Closed-form bounds for a C₂₃H₁₅ radical with five hexagons in the Hubbard model

The molecule is C₂₃H₁₅, with the SMILES [CH2]c1cc2ccc3ccc(-c4ccccc4)c4ccc(c1)c2c34. Its 23 carbons, numbered in that order, have one π orbital each, and the 27 bonds are 1–2–…–16, 17–18–19–20–21, 22–23, 2–21, 4–22, 7–23, 10–17, 11–16, 17–23 and 20–22. The Hamiltonian is H = −t Σ hᵢⱼ + U Σ nᵢ↑nᵢ↓, where hᵢⱼ = Σσ (c†ᵢσ cⱼσ + h.c.) hops along a bond. Here t = 1 and U = 6, so energies are in units of t.

We bracket E₀, the lowest energy of this finite lattice model with 23 π electrons, from the bond graph and its spectrum. Working figures are rounded, while bounds come from interval arithmetic.

Bounds are rounded outwards (lower ones down, upper ones up), and working figures to the nearest. Gaps and percentages come from the printed bounds, and a percentage after “at least” is rounded down.

The graph is bipartite, with the 12 atoms 1, 3, 5, 7, 9, 11, 13, 15, 17, 19, 21 and 22 on one sublattice and 11 on the other, so by Lieb's theorem the ground state has spin 1/2. Its adjacency matrix A has one zero eigenvalue, and the others are ±x, where y = x² solves y¹¹ − 27y¹⁰ + 311y⁹ − … − 252 = 0. So x = 2.56943, 2.23146, 1.97521, 1.79624, 1.55662, 1.32682, 1.09082, 1 (twice), 0.87133 and 0.39752. Dropping the repulsion gives E₀ ≥ −2Σx ≥ −31.631.

Langer and Mattis's bound splits H − 34.5 by spin, into two copies of Tσ + 1.5Σsᵢ(nᵢσ − ½), where Tσ is one spin's hopping and sᵢ = 2nᵢ,−σ − 1 = ±1 is conserved. With s the diagonal matrix of those signs, each is at least −½tr√(A² + 2.25 − 1.5(As + sA)). Changing sign on one sublattice reverses only the last term, so by concavity it can be dropped:
E₀ ≥ 34.5 − tr√(A² + 2.25) ≈ 34.5 − 2(2.9752 + 2.6888 + 2.4802 + 2.3402 + 2.1617 + 2.0026 + 1.8547 + 2×1.8028 + 1.7347 + 1.5518) − 1.5 = −13.7910, and the certified bound is E₀ ≥ −13.791.

Counting closed walks avoids the eigenvalues. From tr A² = 54, Jensen's inequality gives E₀ ≥ 34.5 − 23√(54/23 + 2.25) ≥ −14.818. The graph has 27 bonds, 40 two-bond paths, 59 three-bond paths, nine three-armed stars and five 6-cycles, so tr A⁴ = 2×27 + 4×40 = 214 and tr A⁶ = 2×27 + 12×40 + 6×59 + 12×9 + 12×5 = 1056. The Gauss rule with these moments of y = x² has nodes at the roots of 1003y² − 6366y + 5614, 1.05835 and 5.28861, with weights 15.98910 and 7.01090. It can only overestimate √(y + 2.25), whose fourth derivative is negative, so E₀ ≥ −13.832, which recovers 96% of the 1.027 that Jensen lost.

For upper bounds, let the two spins fill the negative levels of −A with opposite staggered potentials ±Δ. At Δ = 2.6, with ω = √(x² + Δ²), each eigenvalue ±x contributes −x²/ω to the hopping energy and Δ/ω to the total staggered moment.

x | eigenvalues | ω | x²/ω | Δ/ω
2.56943 | 2 | 3.6554 | 1.8061 | 0.7113
2.23146 | 2 | 3.4263 | 1.4533 | 0.7588
1.97521 | 2 | 3.2652 | 1.1949 | 0.7963
1.79624 | 2 | 3.1601 | 1.0210 | 0.8228
1.55662 | 2 | 3.0304 | 0.7996 | 0.8580
1.32682 | 2 | 2.9190 | 0.6031 | 0.8907
1.09082 | 2 | 2.8196 | 0.4220 | 0.9221
1.00000 | 4 | 2.7857 | 0.3590 | 0.9333
0.87133 | 2 | 2.7421 | 0.2769 | 0.9482
0.39752 | 2 | 2.6302 | 0.0601 | 0.9885
0.00000 | 1 | 2.6000 | 0.0000 | 1.0000

The hopping energy is −16.7100, and the moment per atom is m = 0.87507. Each atom's double occupancy is (1 − mᵢ²)/4, and uneven moments only lower the total, so this spin-density wave's repulsion is at most 34.5(1 − m²) ≈ 8.0817, and E₀ ≤ −8.628. A self-consistent unrestricted determinant reaches −8.653, with |n↑ − n↓| = 0.95 (1), 0.89 (3, 5, 6, 8, 9, 12, 13, 14, 15, 16, 18, 19, 21), 0.85 (10, 22) and 0.84 (2, 4, 7, 11, 17, 20, 23) on the atoms in brackets.

A product of singlets puts the six-electron ground state on the hexagons {2, 3, 4, 20, 21, 22}, {7, 8, 9, 10, 17, 23} and {11, 12, 13, 14, 15, 16} (at most −2.6485 each) and the two-electron one on 5–6 and 18–19 (3 − √13 = −0.6056 each), and leaves one electron on atom 1. The other seven bonds average to zero, so E₀ ≤ −9.156.

With the product of singlets, −13.791 ≤ E₀ ≤ −9.156, a gap of 51% of that state's binding energy from separate atoms. A matrix-product state of bond dimension 200 reaches −10.855, so at least 36% of that gap is on the upper side. Redoing the closed-form constructions at other U gives:

U | E₀ ≥ | ≤ spin-density wave | ≤ product of singlets | gap to the best of these
0.5 | −29.034 | −28.761 | −25.356 | 0.95%
1 | −26.730 | −25.899 | −22.926 | 3.2%
2 | −22.878 | −20.259 | −18.700 | 13%
4 | −17.390 | −12.354 | −12.662 | 37%
8 | −11.315 | −6.587 | −7.088 | 60%
16 | −6.386 | −3.353 | −3.673 | 74%